A three-state model of the dipole moment μ_z of difluorocarbene, bounded by hand

Difluorocarbene, CF₂, lies in the yz plane, with z pointing from C along the bisector of its two equal bonds. It has C–F = 1.30 Å and ∠FCF = 105°. Take the Coulomb Hamiltonian Ĥ of 18 electrons (6 more are frozen) in 11 orbitals: 3a₁² 2b₂² 4a₁² 3b₂² 5a₁² 1b₁² 1a₂² 4b₂² 6a₁² of Hartree–Fock (RHF) in cc-pVDZ, and the lowest 2 of the 3 virtual combinations closest to the STO-3G space. A is the dipole moment μ_z, Σqz over all charges q, about the centre of nuclear charge (in D).

Keep only the RHF determinant Φ and the normalized parts 6a₁² → 2b₁² of ĤΦ and 1b₁ → 2b₁ of AΦ. In that order, rounding defines a finite model. With rows separated by semicolons, the energy above Φ's, in 0.01 Eh, is
H = [0, 6, 0; 6, 46, −2; 0, −2, 63],
and A = 0.277 + 0.1B, with
B = [0, 0, 17; 0, −28, 0; 17, 0, 29].
Enclose ⟨B⟩ in the lowest eigenvector ψ of H, whose eigenvalue is E₀. Bounds are rounded outwards.

The bounds on s² and 2sΔ, and the second proof's energy U, are rounded up before they are used. Widths and the percentage come from the printed numbers.

Without its first row and column, H has Gershgorin discs that start at 46 − 2 = 44 and 63 − 2 = 61. By interlacing, its second eigenvalue is at least β = 44. The discs of B give −28 ≤ B ≤ 46. A trial vector with mean energy U and variance σ² is within an angle of ψ whose sine s obeys s² ≤ σ²/(σ² + (β − U)²). If B has mean b and variance Δ² in it, splitting ψ along and across it gives b − 2sΔ − s²(b + 28) ≤ ⟨B⟩ ≤ b + 2sΔ + s²(46 − b).

Φ itself has U = b = 0, σ² = 6² = 36 and Δ² = 17² = 289. So s² ≤ 36/(36 + 44²) ≈ 0.0183, 2sΔ ≤ 4.60, and ⟨B⟩ lies in [−6, 6].

First-order perturbation theory gives (1, −6/46, 0/63), and 20 times that rounds to v = (20, −3, 0). Then v·v = 409, Hv = (−18, −18, 6) and Bv = (0, 84, 340), so U = −306/409 ≈ −0.74817, σ² = 684/409 − U² ≈ 1.1126, b = −252/409 ≈ −0.616 and Δ² = 122656/409 − b² ≈ 299.5. So s² ≤ 1.1126/(1.1126 + 44.748²) ≈ 0.000556, 2sΔ ≤ 0.817, and ⟨B⟩ lies in [−1.5, 0.3].

Correcting each entry but the first by its residual over H_ii − U gives (20, −3 + 20.2/46.7, −6/63.7), and 5 times that rounds to v = (100, −13, 0). Then v·v = 10169, Hv = (−78, 2, 26) and Bv = (0, 364, 1700), so U = −7826/10169 ≈ −0.7695939, σ² = 6764/10169 − U² ≈ 0.072884, b = −4732/10169 ≈ −0.465 and Δ² = 3022496/10169 − b² ≈ 297.0. So s² ≤ 0.072884/(0.072884 + 44.77²) ≈ 3.64×10⁻⁵, 2sΔ ≤ 0.208, and ⟨B⟩ lies in [−0.68, −0.25].

Correcting each entry but the first by its residual over H_ii − U gives (100, −13 + 8/46.8, −26/63.8), and 5 times that rounds to v = (500, −64, −2). Then v·v = 254100, Hv = (−384, 60, 2) and Bv = (−34, 1792, 8442), so U = −195844/254100 ≈ −0.770735931, σ² = 151060/254100 − U² ≈ 0.00045648, b = −148572/254100 ≈ −0.585 and Δ² = 74479784/254100 − b² ≈ 292.8. So s² ≤ 0.00045648/(0.00045648 + 44.771²) ≈ 2.28×10⁻⁷, 2sΔ ≤ 0.0164, and ⟨B⟩ lies in [−0.602, −0.568].

A second proof needs no gap. If H + λB − L is positive, its mean in ψ gives λ⟨B⟩ ≥ L − E₀ ≥ L − U, with U = −0.77073 from the last v. Each L is just under the lowest eigenvalue of H + λB, found numerically, at the best of 12 round λ of each sign. For λ = 0.002 and L = −0.77195 that matrix is [0.77195, 6, 0.034; 6, 46.71595, −2; 0.034, −2, 63.82995]. Eliminating from the last row up, exactly but shown rounded, leaves [0.771932, 6.001065; 6.001065, 46.653283], and finally 0.771932 − 6.001065²/46.653283 ≈ 8×10⁻⁶. All pivots are positive, so ⟨B⟩ ≥ (−0.77195 + 0.77073)/0.002 = −0.61.

For λ = −0.002 and L = −0.76959 that matrix is [0.76959, 6, −0.034; 6, 46.82559, −2; −0.034, −2, 63.71159]. Eliminating from the last row up, exactly but shown rounded, leaves [0.769572, 5.998933; 5.998933, 46.762807], and finally 0.769572 − 5.998933²/46.762807 ≈ 3×10⁻⁶. All pivots are positive, so ⟨B⟩ ≤ (−0.76959 + 0.77073)/(−0.002) = −0.57.

The first proof's best interval is 1.2 times narrower than the second's. Together they put ⟨B⟩ in [−0.602, −0.57], and this model's ⟨A⟩ in [0.2168, 0.22] D. Diagonalization (uncertified) gives E₀ = −0.77075, a second eigenvalue of 46.5 against β = 44, and ⟨B⟩ = −0.589, of whose size the width is 5.4%. With all ¹A₁ states of these orbitals, ⟨A⟩ would be 0.42; the bounds cover neither the truncation nor the rounding.